The Neumann gap of a polyomino of 13 squares

· A B · ·
· C D E ·
F G H I J
· K L M ·

With ∂ψ/∂n = 0 on the boundary of these 13 unit squares, the continuum −∇² has λ₁ = 0. Bound λ₂. Where is its eigenfunction steepest?

Bounds are rounded outwards (lower ones down, upper ones up). Widths come from the printed bounds.

Let m be the mean of ψ on a square. Over adjacent pairs, Σ(m − m′)² ≤ ∫|∇ψ|², and the variance within the squares is at most ∫|∇ψ|²/π². Adding the variances between and within them gives 1/λ₂ ≤ 1/a + 1/π², where a is the gap of the squares' graph Laplacian.

Dropping AC, CG, EI, KL and LM leaves a tree. Join every pair of squares by its path. By Cauchy–Schwarz, 13/a is at most the largest total length of the paths through one link.

link | smaller side | sizes | each side's summed distances to it | total length
DH | ABCDE | 5, 8 | 5, 11 | 5×8 + 8×5 + 5×11 = 135
GH | FGK | 3, 10 | 2, 16 | 3×10 + 10×2 + 3×16 = 98
HI | IJM | 3, 10 | 2, 16 | 3×10 + 10×2 + 3×16 = 98
BD | AB | 2, 11 | 1, 21 | 2×11 + 11×1 + 2×21 = 75
AB | A | 1, 12 | 0, 32 | 12 + 32 = 44
FG | F | 1, 12 | 0, 27 | 12 + 27 = 39
GK | K | 1, 12 | 0, 27 | 12 + 27 = 39
IJ | J | 1, 12 | 0, 27 | 12 + 27 = 39
IM | M | 1, 12 | 0, 27 | 12 + 27 = 39
CD | C | 1, 12 | 0, 23 | 12 + 23 = 35
DE | E | 1, 12 | 0, 23 | 12 + 23 = 35
HL | L | 1, 12 | 0, 20 | 12 + 20 = 32

So a ≥ 13/135 and λ₂ ≥ 0.0953. The full Laplacian has the diagonal (2, 2, 3, 4, 2, 1, 4, 4, 4, 1, 2, 3, 2). With 0.489 taken off it, the pivots are 1.51, 0.849, 1.33, −0.041, 25.9, 0.511, 3.34, 4.69, 2.97, 0.174, 1.04, 1.49, 0.0052. Only D's is negative, so a > 0.489 and λ₂ ≥ 0.465. From above, try a bilinear ψ with these corner values:

  · −21 −19 −17   ·   ·
  · −18 −15  −6   5   ·
−11 −11  −6   4  14  24
−12  −5   2  11  19  23
  ·   1   5  14  18   ·

Summed from A to M, ∫|∇ψ|² = (112 + 568 + 484 + 1084 + 1204 + 160 + 514 + 880 + 706 + 354 + 312 + 540 + 238)/6 = 3578/3, ∫ψ² = (12046 + 7582 + 5866 + 1732 + 1252 + 3490 + 1156 + 712 + 5536 + 14568 + 174 + 2574 + 8764)/36 = 16363/9 and ∫ψ = −9/4. Without its mean, ψ gives λ₂ ≤ 0.657. On triangles of diameter h, Crouzeix–Raviart elements with Liu's correction, and conforming linear ones, give these lower and upper bounds:

h | edges | lower | upper | width/upper | time
1 | 87 | 0.528 | 0.651 | 19% | 10 ms
1/2 | 330 | 0.560 | 0.605 | 7.4% | 20 ms
1/4 | 1284 | 0.573 | 0.590 | 2.9% | 40 ms
1/8 | 5064 | 0.5777 | 0.5839 | 1.1% | 0.2 s (also bounding λ₃ to λ₆)

As the last mesh also gives λ₃ ≥ 0.696, the level is simple. An accurate trial state spends these percentages of its kinetic energy in each square, uncertified:

 ·  2  7  ·  ·
 ·  7 17 13  ·
 1  8 12 13  6
 ·  4  7  3  ·

D, E and I take 43% of it, on 23% of the area.